Pairing of 10 active neutrons in orbits of a spherical Nilsson potential: quasi-spin bounds

Above a frozen core, the model keeps four levels (0d5/2, 1s1/2, 0d3/2, 0f7/2) at ε = 0, 1.9, 2.4, 7.2 MeV, with room for Ω = 3, 1, 2, 4 time-reversed pairs. All 10 neutrons are paired (seniority 0). With p_j pairs in level j, and S₊ = Σ S_j₊ creating a pair in any state,
H = 3.8 p₂ + 4.8 p₃ + 14.4 p₄ − G S₊S₋, G = 0.4 MeV.
Bound the lowest energy E in this sector.

Bounds are rounded outwards (lower ones down, upper ones up), and the terms that go into them to the safe side. Gaps come from the printed numbers, unless stated otherwise.

The levels are quasi-spins 3/2, 1/2, 1, 2, with S_j₊S_j₋ = p_j(Ω_j − p_j + 1). The Fermi sea p = (3, 1, 1, 0) gives E ≤ 8.6 − 0.4·(3·1 + 1·1 + 1·2) = 6.2. The total quasi-spin is ≤ 5, so its Casimir gives S₊S₋ ≤ 5·6 = 30 and E ≥ 8.6 − 0.4·30 = −3.4. The state φ that attains 30 fills each level to 1/2, and has energy (1/2)·71 − 12 ≤ 23.500.

Cauchy–Schwarz. Here the hole ordering S₊S₋ = S₋S₊ does better. With weights w = 0.16, 0.1, 0.27, 0.47 of sum 1, S₋S₊ ≤ Σ S_j₋S_j₊/w_j, so H ≥ Σ f_j(p_j) with convex f_j:
f₁ = −(0.4/0.16)(p + 1)(3 − p), increments −2.500, 2.500, 7.500
f₂ = 3.8 p − (0.4/0.1)(p + 1)(1 − p), increments 7.800
f₃ = 4.8 p − (0.4/0.27)(p + 1)(2 − p), increments 4.800, 7.763
f₄ = 14.4 p − (0.4/0.47)(p + 1)(4 − p), increments 12.698, 14.400, 16.102, 17.804
The 5 smallest increments end at 7.763 (next: 7.800) and give p = (3, 0, 2, 0), so E ≥ 0 − 4 + 9.6 − 3.4043 ≥ 2.195.

Two-level pieces. Write H as a sum of three pieces, each with one step of the spectrum and a share of G, so that E is at least the sum of their minima. With q pairs above level k, a piece is tridiagonal in q, for two quasi-spins that Perron–Frobenius makes maximal.
k | piece | quasi-spins | q | lowest ≥
1 | 3.8 q − 0.004 S₊S₋ | 3/2, 7/2 | 2 to 5 | 7.5398
2 | 1 q − 0.036 S₊S₋ | 2, 3 | 1 to 5 | 0.5748
3 | 9.6 q − 0.36 S₊S₋ | 3, 2 | 0 to 4 | −4.2853
Piece 1 has diagonal (7.54, 11.324, 15.124, 18.94) and off-diagonal −0.004·(√45, 8, √45). Shifted by −7.5398, its pivots are 0.000200, 0.184, 7.58, 11 > 0.
Piece 2 has diagonal (0.64, 1.424, 2.352, 3.424, 4.64) and off-diagonal −0.036·(√40, √72, √72, √40). Shifted by −0.5748, its pivots are 0.0652, 0.0541, 0.0526, 1.08, 4.0 > 0.
Piece 3 has diagonal (−3.6, 3.84, 12.72, 23.04, 34.8) and off-diagonal −0.36·(√40, √72, √72, √40). Shifted by 4.2853, its pivots are 0.685, 0.561, 0.364, 1.70, 36 > 0.
Summing all three, E ≥ 3.829.

Pair vibrations (RPA). Close the lowest three levels, with six pairs and energy 13.4. Let b = S_j₋/√Ω_j above and S_j₊/√Ω_j below. Then b†b is at most the number of excitations and [b, b†] ≤ 1, so Bogoliubov's sum of squares for true bosons, if stable, still bounds H from below. The modes solve
3/z + 1/(z − 3.8) + 2/(z − 4.8) + 4/(14.4 − z) = 1/0.4.
At z = 6.5178 the left side is at most 0.46028 + 0.36795 + 1.16428 + 0.50748 < 1/0.4, so this chemical potential is stable, and the roots below that are ≤ 0.9745, 4.0481 and 6.5178. Their shifts from the closed levels give the zero-point energy, and the missing pair counts at the chemical potential, so E ≥ 13.4 − 6.5178 − (0.9745 − 0) − (4.0481 − 3.8) − (6.5178 − 4.8) ≥ 3.941.

Barta. No off-diagonal element of H is positive, so E is at least the least local energy Hψ/ψ of any ψ > 0. With the amplitude Π x_j^p_j on each placement of the 5 pairs, Hψ/ψ = Σ 2ε_j p_j − G[5 + (Σ p_j/x_j)(Σ (Ω_j − p_j) x_j)]. For x = 1, 0.6324, 0.4118, 0.1235, the five lowest of the 22 fillings p and the highest are
(3, 0, 2, 0): 9.6 − 0.4·(5 + 7.8568·1.1264) ≥ 4.060
(3, 1, 1, 0): 8.6 − 0.4·(5 + 7.0097·0.9058) ≥ 4.060
(0, 0, 1, 4): 62.4 − 0.4·(5 + 34.8171·4.0442) ≥ 4.077
(2, 1, 2, 0): 13.4 − 0.4·(5 + 8.4381·1.494) ≥ 6.357
(0, 0, 2, 3): 52.8 − 0.4·(5 + 29.1483·3.7559) ≥ 7.008
(2, 1, 0, 2): 32.6 − 0.4·(5 + 19.77561·2.0706) ≥ 14.221
So E ≥ 4.060.

The projected BCS state (S₁₊ + 0.44 S₂₊ + 0.28 S₃₊ + 0.036 S₄₊)⁵|0⟩/5! has a squared norm of about 0.0425, the t⁵ coefficient of (1 + t)³ (1 + 0.1936 t) (1 + 0.0784 t)² (1 + 0.001296 t)⁴. It has ⟨p⟩ ≈ 2.90, 0.834, 1.21, 0.0576 and, from unrounded values, Σ 2ε_j⟨p_j⟩ ≤ 9.79196 and ⟨S₊S₋⟩ ≥ 11.45528, so E ≤ 9.79196 − 0.4·11.45528 ≤ 5.2099. Barta's least and greatest local energies Hψ/ψ for a converged ψ > 0 (22 components, 10 ms) give 5.1603 ≤ E ≤ 5.1604, with ⟨p⟩ ≈ 2.91, 0.839, 1.19, 0.0609. That upper bound is a gain of 1.0396 MeV on the sea, of which this projected state misses 4.8%.

The column G = 0.4 gives the gap from each lower bound above to 5.1604, as a share of that gain. The other two use their own gains, and retuned, unrounded bounds.
method | G = 0.1 | G = 0.4 | G = 1.6 | time
Casimir | 4123% | 823% | 112% | <1 ms
Cauchy–Schwarz | 1176% | 285% | 93% | 40 ms
two-level pieces | 674% | 128% | 8.5% | 50 ms
bosons | 132% | 117% | 66% | 50 ms
Barta | 246% | 106% | 14% | 60 ms